Randomly frozen atoms in a harmonic square brush: the zero-point energy

Atoms of mass 1 on the infinite square brush (a square lattice of A sites, each with one B site hanging from it) have one displacement x each. An A site (1/2 of all) has 4 square bonds and 1 pendant bond, and a B site has 1 pendant bond. A bond costs ½K(x_i − x_j)², with K = 1 (square) and 1 (pendant), and each site has a tether x². Independently, with probability 1/2, each B atom is frozen in place.
Bound the quantum ground-state energy per atom, e, with ħ = 1.

Bounds and ranges are rounded outwards (lower ends down, upper ends up). Gaps come from the printed bounds.

Let ξ = 1 or 0 be the factor on a B atom's inverse mass, so that ξ_k = ⟨ξᵏ⟩ = 1/2 for every k ≥ 1. With D the force-constant matrix in mass-weighted coordinates, e = ½ tr √D per atom. This is 1.0804 to 1.0805 if every ξ = 1. It is jointly concave in the ξ's and, as a trace norm, jointly convex in their square roots. By Jensen's inequality, the uniform crystal with ξ = 1/2 gives e ≤ 0.9550, and that with ξ = 1/4 = ⟨√ξ⟩² gives e ≥ 0.8664.

At most μ₀ = 3/4 mode per atom can have ω > 0. The moments μ_k = tr Dᵏ per atom are sums over closed walks on the atoms. Staying has the weight 7/m on A and 3/m on B, and stepping along a bond −K/m. Using one B atom j times brings a factor ξ_j:
μ₁ = 7/2 + (3/2)ξ₁ = 17/4
μ₂ = 53/2 + ξ₁ + (9/2)ξ₂ = 117/4
μ₃ = 427/2 + (21/2)ξ₁ + (9/2)ξ₂ + (27/2)ξ₃ = 911/4
μ₄ = 3613/2 + 106ξ₁ + 43ξ₂ + 18ξ₃ + (81/2)ξ₄ = 7641/4

Now 2e sums ω over the modes, and μ_k sums ω²ᵏ. By Hölder's inequality, e ≤ ½√(μ₀μ₁) ≤ 0.8927 and e ≥ ½√(μ₁³/μ₂) ≥ 0.8100. Polynomials that are nonnegative for ω ≥ 0 and have no odd power beyond ω, summed over the modes, do better:
(ω − 2)²(ω − 3)²(ω² + 10ω + 31) = ω⁶ − 32ω⁴ + 583ω² − 1500ω + 1116 ≥ 0, so 3000e ≤ 1116μ₀ + 583μ₁ − 32μ₂ + μ₃, or e ≤ 0.8689.
ω(ω − 2)²(ω − 3)²(31ω³ + 310ω² + 1111ω + 1500) = 31ω⁸ − 842ω⁶ + 8623ω⁴ − 50004ω² + 54000ω ≥ 0, so 108000e ≥ 50004μ₁ − 8623μ₂ + 842μ₃ − 31μ₄, or e ≥ 0.8596.

Such polynomials with n double roots need the moments up to μ_2n, and the best roots are Gauss nodes. The moments are exact, from an expansion in the fluctuations of ξ with the listed number of terms.
n | μ_2n/μ_(2n−1) | terms | e ≥ | e ≤ | gap/upper bound | seconds from n − 1 to n
2 | 8.39 | 122 | 0.8596 | 0.8686 | 1.0% | 0.002
3 | 9.11 | 355 | 0.86670 | 0.86744 | 0.085% | 0.002
4 | 9.55 | 871 | 0.867301 | 0.867375 | 0.0085% | 0.004
5 | 9.85 | 2039 | 0.867360 | 0.867370 | 0.0012% | 0.005
In all, 0.867360 ≤ e ≤ 0.867370.

At other probabilities, with n = 13:
probability | μ₁ | μ₂ | e ≥ | e ≤
0.1 | 4.85 | 31.45 | 1.037863 | 1.037864
0.25 | 4.625 | 30.625 | 0.973928 | 0.973929
0.75 | 3.875 | 27.875 | 0.760808 | 0.760809
0.9 | 3.65 | 27.05 | 0.696870 | 0.696871